Handy–Bessis bounds for the potential 1/r − 4r + r³ + r⁴ (four dimensions, ℓ = 0)

A particle in four dimensions has H = p² + V(r), with V = 1/r − 4r + r³ + r⁴ and ħ = 2m = 1. Its angular momentum is ℓ = 0. Bound the lowest level of this sector, E₀.

Bounds, including derived ones, are rounded outwards (lower ones down, upper ones up). Widths and widening factors come from the printed numbers.

The reduced radial function u obeys −u″ + Uu = Eu, with U = 0.75r⁻² + r⁻¹ − 4r + r³ + r⁴, and vanishes at the origin like r^(3/2). The lowest state has no node, so μₜ = ∫rᵗ Gu dr, with G = r^(3/2), are the moments of a positive measure. For a test function Gh, (H − E)Gh = GR with
  R = −h″ − 3r⁻¹h′ + (r⁴ + r³ − 4r + r⁻¹ − E)h.
At E = E₀, ∫GRu dr = 0. Taking h = rᵗ gives
  μₜ₊₄ + μₜ₊₃ − 4μₜ₊₁ − Eμₜ + μₜ₋₁ − t(t + 2)μₜ₋₂ = 0
With μ₀ = 1, in terms of E, μ₁, μ₋₁, μ₂ and μ₃,
  μ₄ = E + 4μ₁ − μ₋₁ − μ₃
  μ₅ = −1 − E − 4μ₁ + Eμ₁ + 4μ₋₁ + 4μ₂ + μ₃
  μ₆ = 9 + E + 3μ₁ − Eμ₁ − 4μ₋₁ − 4μ₂ + Eμ₂ + 3μ₃
  μ₇ = −9 + 3E + 28μ₁ + Eμ₁ + 3μ₂ − Eμ₂ − 7μ₃ + Eμ₃

Their Hankel matrix must be positive, also when weighted by r⁻¹. For instance,
  μ₂μ₄ − μ₃² = Eμ₂ + 4μ₁μ₂ − μ₂μ₃ − μ₂μ₋₁ − μ₃² ≥ 0
  μ₃μ₅ − μ₄² = −E² − 8Eμ₁ − μ₃ + Eμ₃ + 2Eμ₋₁ − 16μ₁² + 4μ₁μ₃ + Eμ₁μ₃ + 8μ₁μ₋₁ + 4μ₂μ₃ + 2μ₃μ₋₁ − μ₋₁² ≥ 0
Where that fails, some h has R > 0, which the integral above forbids at E₀. At E = 2,
  h = r² − 4.4r + 5
  h′ = 2r − 4.4
  h″ = 2
  R = r⁶ − 3.4r⁵ + 0.6r⁴ + r³ + 15.6r² − 10.2r − 22.4 + 18.2r⁻¹
R is positive for r > 0, with minimum 0.30 at r ≈ 1.08. As h > 0 too, the local energy E + R/h exceeds E, and E₀ > 2 (Barta).
At E = 4.7,
  h = r⁴ − 6.5r³ + 14r² − 9.5r − 1
  h′ = 4r³ − 19.5r² + 28r − 9.5
  h″ = 12r² − 39r + 28
  R = r⁸ − 5.5r⁷ + 7.5r⁶ + 0.5r⁵ + 10.8r⁴ − 25.45r³ − 58.3r² + 160.15r − 116.8 + 27.5r⁻¹
R is positive for r > 0, with minimum 0.24 at r ≈ 1.52. Here h changes sign at r ≈ 2.00. Kept only where h < 0, so that hR < 0, the test function is a trial state of energy below E, so E₀ < 4.7.
The table has the best bounds found as more moments are used, each with an exactly checked h. Diagonalization guides the search for E. The interval's width is relative to the first excitation energy in this sector, E₁ − E₀ ≈ 9.09.

moments up to | matrix size | E₀ | width | seconds
r⁴ | 3 | ≥ −1.2 | — | 0.02
r⁶ | 4 | ≥ 2.3 | — | 0.03
r⁸ | 5 | [2.7, 4.5] | 0.20 | 0.04
r¹⁰ | 6 | [3.72, 4.5] | 0.086 | 0.05
r¹² | 7 | [3.72, 3.869] | 0.016 | 0.06
r¹⁴ | 8 | [3.834, 3.867] | 0.0036 | 0.07
r¹⁶ | 9 | [3.8361, 3.8427] | 7.3×10⁻⁴ | 0.09
r²⁰ | 11 | [3.84092, 3.84118] | 2.9×10⁻⁵ | 0.1
r²⁴ | 13 | [3.8410838, 3.8410923] | 9.4×10⁻⁷ | 0.2
r²⁸ | 15 | [3.84108849, 3.84108874] | 2.8×10⁻⁸ | 0.3

With moments up to r¹⁰: leaving out the matrix weighted by r⁻¹ widens the interval to [2.0, 10.7], by a factor of 11. Any positive factor may multiply both the measure and the test function, which changes the recursion. With moments up to r¹⁰, and factors scaled to the diagonalized state's size:

factor | E₀ | width
exp(−0.8r) | [3.55, 4.12] | 0.063
exp(−2r) | [3.59, 4.04] | 0.050
exp(−5r) | [3.2, 4.03] | 0.091
exp(−0.3r²) | [3.70, 3.96] | 0.029
exp(−r²) | [3.834, 3.889] | 0.0061
exp(−2r²) | [3.74, 4.15] | 0.045

With the factor exp(−r²),
  R = −h″ + (4r − 3r⁻¹)h′ + (r⁴ + r³ − 4r² − 4r + 8 + r⁻¹ − E)h
  μₜ₊₄ + μₜ₊₃ − 4μₜ₊₂ − 4μₜ₊₁ + [4(t + 2) − E]μₜ + μₜ₋₁ − t(t + 2)μₜ₋₂ = 0
At E = 3.832,
  h = r⁶ − 5.2r⁵ + 8.9r⁴ − 8.7r³ + 8.25r² + 0.65r + 6.52
  h′ = 6r⁵ − 26r⁴ + 35.6r³ − 26.1r² + 16.5r + 0.65
  h″ = 30r⁴ − 104r³ + 106.8r² − 52.2r + 16.5
  R = r¹⁰ − 4.2r⁹ − 0.3r⁸ + 17r⁷ + 12.918r⁶ − 116.5736r⁵ + 135.2652r⁴ + 21.1584r³ − 150.594r² + 117.9792r − 38.17464 + 4.57r⁻¹
R is positive for r > 0, with minimum 0.015 at r ≈ 1.36. Also h > 0, so E₀ > 3.832.
At E = 3.93,
  h = r⁴ − 1.4r³ − 0.83r² − 1.4r − 3.1
  h′ = 4r³ − 4.2r² − 1.66r − 1.4
  h″ = 12r² − 8.4r − 1.66
  R = r⁸ − 0.4r⁷ − 6.23r⁶ − 0.63r⁵ + 24.49r⁴ − 15.678r³ − 17.4181r² + 21.272r − 7.377 + 1.1r⁻¹
R is positive for r > 0, with minimum 0.076 at r ≈ 0.892. Here h changes sign at r ≈ 2.29, so E₀ < 3.93.

moments up to | E₀ with this factor | width | seconds
r⁴ | ≥ 1.8 | — | 0.02
r⁶ | [3.1, 5.4] | 0.25 | 0.03
r⁸ | [3.57, 3.91] | 0.037 | 0.04
r¹⁰ | [3.834, 3.889] | 0.0061 | 0.05
r¹² | [3.835, 3.8430] | 8.8×10⁻⁴ | 0.06
r¹⁴ | [3.84062, 3.84152] | 9.9×10⁻⁵ | 0.07
r¹⁶ | [3.841046, 3.84118] | 1.5×10⁻⁵ | 0.09
r²⁰ | [3.84108837, 3.8410906] | 2.5×10⁻⁷ | 0.2

Together, these bounds put E₀ in [3.84108849, 3.84108874].

Let E* be the lowest level for ℓ = 1. With test functions r^(5/2) exp(−r²) h,
  R = −h″ + (4r − 5r⁻¹)h′ + (r⁴ + r³ − 4r² − 4r + 12 + r⁻¹ − E)h
  μₜ₊₄ + μₜ₊₃ − 4μₜ₊₂ − 4μₜ₊₁ + [4(t + 3) − E]μₜ + μₜ₋₁ − t(t + 4)μₜ₋₂ = 0
  μ₄ = −12 + E + 4μ₁ − μ₋₁ + 4μ₂ − μ₃
  μ₅ = 11 − E − 20μ₁ + Eμ₁ + 6μ₋₁ + 5μ₃
  μ₆ = −47 + 5E + 35μ₁ − Eμ₁ − 10μ₋₁ − 4μ₂ + Eμ₂ − 5μ₃
At E = 6.9,
  h = r⁴ − 6.5r³ + 12r² − 6r + 6.3
  h′ = 4r³ − 19.5r² + 24r − 6
  h″ = 12r² − 39r + 24
  R = r⁸ − 5.5r⁷ + 1.5r⁶ + 28r⁵ − 0.6r⁴ − 127.85r³ + 117.5r² + 68.7r − 117.87 + 36.3r⁻¹
R is positive for r > 0, with minimum 0.060 at r ≈ 1.37. Also h > 0, so E* > 6.9.
At E = 7.35,
  h = r⁴ + 20r³ − 40r² − 12r − 43
  h′ = 4r³ + 60r² − 80r − 12
  h″ = 12r² + 120r − 80
  R = r⁸ + 21r⁷ − 24r⁶ − 136r⁵ + 45.65r⁴ + 499r³ − 298r² − 391.8r + 268.05 + 17r⁻¹
R is positive for r > 0, with minimum 1.9 at r ≈ 0.988. Here h changes sign at r ≈ 2.36, so E* < 7.35.
Moments up to r²⁰ put E* in [7.1310585, 7.1310604], and E* − E₀ in [3.28996976, 3.28997191].